Order of two Bloch levels at Γ in a body-centred cubic lattice with space group I4₁32

A particle in the infinite continuum has H = −∇² + V, with

V = −0.5 C₁ − 0.3 C₂
C₁ = sin(x + y) + sin(x − y) + cyclic
C₂ = cos(2x + 2y) + cos(2x − 2y) + cyclic

Lengths are in units of a/2π and energies of (2πħ/a)²/2m, for a cube of side a. Reciprocal vectors G = (h, j, l) have integer entries with h + j + l even, and |G|² = h² + j² + l².

At Bloch vector k = (0, 0, 0), sector A is even under (x, y, z) → (−x + π, y, −z), and odd under (−y + π/2, x + 3π/2, z + π/2). Sector B is odd under (−x + π, y, −z) and (−x + π/2, z + 3π/2, y + π/2). Bound their lowest levels, E_A and E_B, and Δ = E_B − E_A. “+ cyclic” adds the two images, under x → y → z → x, of all the terms before it in its sum.

Bounds are rounded outwards (lower ones down, upper ones up), and each term in a sum's upper bound is rounded up. Percentages, and bounds on Δ for this V, come from the printed numbers.

Term by term V ≥ −(0.5×6 + 0.3×6) = −4.8, and subdividing the cell proves V ≥ v = −2.12.

Sector A has symmetrized waves of kinetic energy 2, 4, 4, …, of which ten are needed.

function | kinetic energy t | mean square
f₁ = cos x sin z − sin y cos z | 2 | 1/2
f₂ = cos 2x + cos 2y | 4 | 1
f₃ = cos 2z | 4 | 1/2
f₄ = sin 2x cos y sin z − sin x sin 2y cos z | 6 | 1/4
f₅ = cos 2x cos 2z − cos 2y cos 2z | 8 | 1/2
f₆ = cos 3x sin z + sin 3y cos z | 10 | 1/2
f₇ = cos x sin 3z + sin y cos 3z | 10 | 1/2
f₈ = cos 3x cos 2y sin z − cos 2x sin 3y cos z | 14 | 1/4
f₉ = cos 2x sin y cos 3z − cos x cos 2y sin 3z | 14 | 1/4
f₁₀ = cos 3x sin 3z − sin 3y cos 3z | 18 | 1/2

C₁f₁ = (1/2) f₂ − f₃ + f₄ − (1/2) f₅
C₂f₁ = −(1/2) f₁ − (1/2) f₆ + (1/2) f₇ + f₈ − f₉ + (1/2) f₁₀
Vf₁ = 0.15 f₁ − 0.25 f₂ + 0.5 f₃ − 0.5 f₄ + 0.25 f₅ + 0.15 f₆ − 0.15 f₇ − 0.3 f₈ + 0.3 f₉ − 0.15 f₁₀

So f₁ has energy θ = 2 + 0.15 = 2.15, and squared couplings (after normalization) w₂ = 0.25²×2 = 0.125, w₃ = 0.5² = 0.25, w₄ = 0.5²/2 = 0.125, w₅ = 0.25² = 0.0625, w₆ = 0.15² = 0.0225, w₇ = 0.15² = 0.0225, w₈ = 0.3²/2 = 0.045, w₉ = 0.3²/2 = 0.045 and w₁₀ = 0.15² = 0.0225. W = V − v is nonnegative with mean 2.27 in f₁, so Cauchy–Schwarz gives W ≥ |Wf₁⟩⟨Wf₁|/⟨f₁, Wf₁⟩ (Aronszajn). This rank-one term lifts the lowest level of −∇² + v from −0.12 to at least E, for any E between that and the next level, 1.88, at which Σ w/(t + v − E) ≤ 2.27²/(E + 0.12) − 2.27. At E = 1.46 the left side is 0.375/0.42 + 0.125/2.42 + 0.0625/4.42 + 0.045/6.42 + 0.09/10.42 + 0.0225/14.42 ≤ 0.893 + 0.052 + 0.015 + 0.008 + 0.009 + 0.002 = 0.979 and the right is at least 0.991, so E_A ≥ 1.46. V averages 0 in f₃, so f₁ + u f₃ has energy (2.15 + u + 4 u²)/(1 + u²), and u = −0.25 gives E_A ≤ 2.03.

Sector B starts at t = 2, 6, 6, …, of which ten are needed.

function | t | mean square
g₁ = cos x cos y − sin x sin z | 2 | 1/2
g₂ = cos 2x cos y sin z | 6 | 1/8
g₃ = sin x cos 2y sin z + cos x cos y cos 2z | 6 | 1/4
g₄ = cos x sin 2y cos z − sin x sin y sin 2z | 6 | 1/4
g₅ = sin 2x cos 2y + sin 2x cos 2z | 8 | 1/2
g₆ = cos 3x cos y + sin 3x sin z | 10 | 1/2
g₇ = cos x cos 3y + sin x sin 3z | 10 | 1/2
g₈ = sin 3x cos 2y sin z − cos 3x cos y cos 2z | 14 | 1/4
g₉ = cos x cos 3y cos 2z − sin x cos 2y sin 3z | 14 | 1/4
g₁₀ = cos 3x cos 3y − sin 3x sin 3z | 18 | 1/2

C₁g₁ = 2 g₂ + g₄ + (1/2) g₅
C₂g₁ = (1/2) g₁ + 2 g₃ + (1/2) g₆ + (1/2) g₇ − g₈ + g₉ + (1/2) g₁₀
Vg₁ = −0.15 g₁ − g₂ − 0.6 g₃ − 0.5 g₄ − 0.25 g₅ − 0.15 g₆ − 0.15 g₇ + 0.3 g₈ − 0.3 g₉ − 0.15 g₁₀

Here θ = 2 − 0.15 = 1.85, and w₂ = 1²/4 = 0.25, w₃ = 0.6²/2 = 0.18, w₄ = 0.5²/2 = 0.125, w₅ = 0.25² = 0.0625, w₆ = 0.15² = 0.0225, w₇ = 0.15² = 0.0225, w₈ = 0.3²/2 = 0.045, w₉ = 0.3²/2 = 0.045 and w₁₀ = 0.15² = 0.0225. Now W has mean 1.97, and E = 1.6 lies between −0.12 and 3.88. The sum is 0.555/2.28 + 0.0625/4.28 + 0.045/6.28 + 0.09/10.28 + 0.0225/14.28 ≤ 0.244 + 0.015 + 0.008 + 0.009 + 0.002 = 0.278, against 1.97²/1.72 − 1.97 ≥ 0.286, so E_B ≥ 1.6. V averages 0.15 in g₂, so g₁ + u g₂ has energy (1.85 − 0.5 u + 1.5375 u²)/(1 + 0.25 u²), and u = 0.23 gives E_B ≤ 1.80.

So far −0.43 ≤ Δ ≤ 0.34, which leaves the order open. Now let P project on a sector's n functions of least kinetic energy, listed above or not. Ritz's upper bound ignores the rest. Schur's lower bound keeps the couplings to them, but lowers V to −2.12 among them. Aronszajn's lowers W = V + 2.12 ≥ 0 to WP(PWP)⁻¹PW, and also bounds the second level, which Temple's inequality needs.

sector | n | Ritz (upper) | Schur | Aronszajn | Temple | (upper − best lower)/splitting | time
A | 1 | 2.15 | 1.35 | 1.46 | no bound | 284% | 10 ms
A | 3 | 1.988 | 1.893 | 1.898 | 1.698 | 37% | 14 ms
A | 7 | 1.947 | 1.932 | 1.933 | 1.847 | 5.8% | 15 ms
A | 17 | 1.9368 | 1.9347 | 1.9347 | 1.9143 | 0.87% | 17 ms
A | 40 | 1.9349648 | 1.9349586 | 1.9349586 | 1.9348240 | 0.0026% | 27 ms
A | 96 | 1.93495897 | 1.93495895 | 1.93495894 | 1.93495832 | 8.2×10⁻⁶% | 0.1 s
B | 1 | 1.85 | 1.57 | 1.60 | 1.46 | 103% | 35 ms
B | 4 | 1.723 | 1.682 | 1.684 | 1.651 | 16% | 27 ms
B | 9 | 1.7005 | 1.6912 | 1.6913 | 1.6733 | 3.8% | 41 ms
B | 20 | 1.69263 | 1.69240 | 1.69240 | 1.69141 | 0.095% | 25 ms
B | 44 | 1.6924289 | 1.6924219 | 1.6924220 | 1.6923735 | 0.0028% | 46 ms
B | 107 | 1.69242243 | 1.69242242 | 1.69242242 | 1.69242235 | 4.1×10⁻⁶% | 0.1 s

Hence −0.24253655 ≤ Δ ≤ −0.24253652, and B is lower. Among all the levels at this k (uncertified), E_A is shared by bands 8 and 9 and E_B is shared by bands 5 to 7.

First-order perturbation theory gives Δ = −0.3. Second order gives 2.15 − 0.375/2 − 0.125/4 − 0.0625/6 − 0.045/8 − 0.09/12 − 0.0225/16 ≈ 1.9063 for A, which is provably too low, by about 12% of |Δ|. For B it gives 1.85 − 0.555/4 − 0.0625/6 − 0.045/8 − 0.09/12 − 0.0225/16 ≈ 1.6863, which is provably too low, by about 2.5% of |Δ|.

With λV in place of V, the two unrounded second-order sums predict Δ ≈ −0.3 λ + 0.08 λ².

λ | predicted | certified Δ
−1 | 0.380 | [0.383, 0.384]
0.25 | −0.0700 | [−0.0703, −0.0702]
0.5 | −0.130 | [−0.133, −0.132]
1 | −0.220 | [−0.243, −0.242]
2 | −0.280 | [−0.460, −0.459]
4 | 0.0800 | [−0.664, −0.663]